How low can the lattice energy of rigid-ion K₄I₂O be, over all crystal structures?

Ions are modelled as classical hard spheres with central point charges: K⁺ of radius 1.4 Å, I⁻ of radius 2.2 Å and O²⁻ of radius 1.4 Å. Two ions that don't overlap have the energy Z_i Z_j/r, with r in Å, so the unit is e²/(4πε₀ Å), about 14.4 eV. The radii only define a model, which needn't reproduce a real compound. Bound E₀, the infimum of the Ewald energy per formula unit over all periodic arrangements with the composition K₄I₂O, at any density and with any cell.

Bounds are rounded outwards (lower ones down, upper ones up), and the separate crystals' energies up. Gaps come from the printed bounds, as does the final percentage saved, which is rounded up.

Onsager spreads each charge over its ion's surface. By Newton's theorem no pair energy changes, and the total with the self-energies Z²/(2R) is a nonnegative field energy. So E₀ ≥ −(4/1.4 + 2/2.2 + 4/1.4)/2 ≈ −(2.8571 + 0.9091 + 2.8571)/2 ≥ −3.312. Shells of like sign may overlap, since that only lowers their repulsion. So the cations' shells can grow by δ if the anions' shrink by δ. The best δ solves 4/(1.4 + δ)² = 2/(2.2 − δ)² + 4/(1.4 − δ)², and δ = −0.07 gives E₀ ≥ −(4/1.33 + 2/2.27 + 4/1.47)/2 ≈ −(3.0075 + 0.8811 + 2.7211)/2 ≥ −3.305.

The contact distances are K–K 2.8, K–I 3.6, K–O 2.8, I–I 4.4, I–O 3.6, O–O 2.8, and the radius ratios are 0.64 and 1.00. Each structure type (or its antitype) below has its free parameters tuned within a range and is shrunk until ions touch. Only the nearest shells are listed.
type | I around K | O around K | touching, to 0.5% | volume (Å³) | E, at most
K₂NiF₄ (c/a = 3.12) | 0.5 at 3.61, 2 at 3.66 | 1.5 at 2.80–2.81, 4 at 6.27 | K–I, K–O | 275 | −2.681
spinel | 3 at 3.61, 3 at 5.97 | 1 at 2.80, 3 at 5.74 | K–I, K–O | 338 | −2.557
The first is I4/mmm with a = 5.611 and c/a = 3.119, I at (0, 0, 0.366), O at (0, 0, 0), K at (0, 1/2, 0) and (0, 0, 0.16). Separate crystals, 2 KI (rock salt type, −0.4854 each) + K₂O (fluorite type, −1.7995), give −2.770, which is lower.
The K₂NiF₄ type lies 0.624 above the better smearing bound. No shells overlap in it, so all of that is field energy.

More generally, replace each pair energy by a smooth h_ij(r) that is no larger beyond contact. If the matrix of Fourier transforms ĥ_ij(k) is positive semidefinite, the sum of h over all pairs and self-pairs is a sum of squares over k, so E₀ ≥ −[4h_KK(0) + 2h_II(0) + h_OO(0)]/2. A semidefinite program takes h_ij as a Gaussian-smoothed pair energy plus a polynomial in r² times a Gaussian, and interval arithmetic verifies it. Its dual is the relaxed optimum, a set of neighbour shells (uncertified, and counted only above 0.02 neighbours) that no crystal need have. Gaps are relative to the best lattice energy found.
method | I touching K | O touching K | h_KK(0), h_II(0), h_OO(0) | lower bound | gap | seconds (per Gaussian width)
ionic radii | – | – | 0.714, 0.455, 2.857 | −3.312 | 20% | –
shifted radii | – | – | 0.7519, 0.4405, 2.7211 | −3.305 | 19% | –
degree 3 | 5.06 | 3.63 | 0.680, 0.441, 2.478 | −3.040 | 9.7% | 0.4
degree 7 | 2.55 | 3.37 | 0.664, 0.406, 2.458 | −2.963 | 7.0% | 0.8
degree 15 | 2.43 | 3.32 | 0.6635, 0.4017, 2.4519 | −2.955 | 6.7% | 1.3
degree 23 | 2.43 | 3.32 | 0.6636, 0.4016, 2.4515 | −2.955 | 6.7% | 2.6
So −2.955 ≤ E₀ ≤ −2.770.

nearest shells | relaxed optimum | K₂NiF₄ type
K around K | 9.63 at 3.50, 15.3 at 5.28 | 6 at 3.96–3.97, 2 at 5.07
I around K | 2.43 at 3.60, 6.48 at 6.35 | 0.5 at 3.61, 2 at 3.66
O around K | 3.32 at 2.80, 9.58 at 5.42 | 1.5 at 2.80–2.81, 4 at 6.27
I around I | 6.42 at 8.96, 2.14 at 9.73 | 1 at 4.69, 4 at 5.61
O around I | 3.75 at 4.72, 2.93 at 6.41 | 4 at 4.61, 1 at 6.41
O around O | 8.66 at 3.78, 8.76 at 5.48 | 4 at 5.61, 4 at 7.93
Without the hard cores between like charges, the gap grows by less than a hundredth of itself.

So forming K₄I₂O from the separate crystals above can save at most 6.7% of their lattice energy.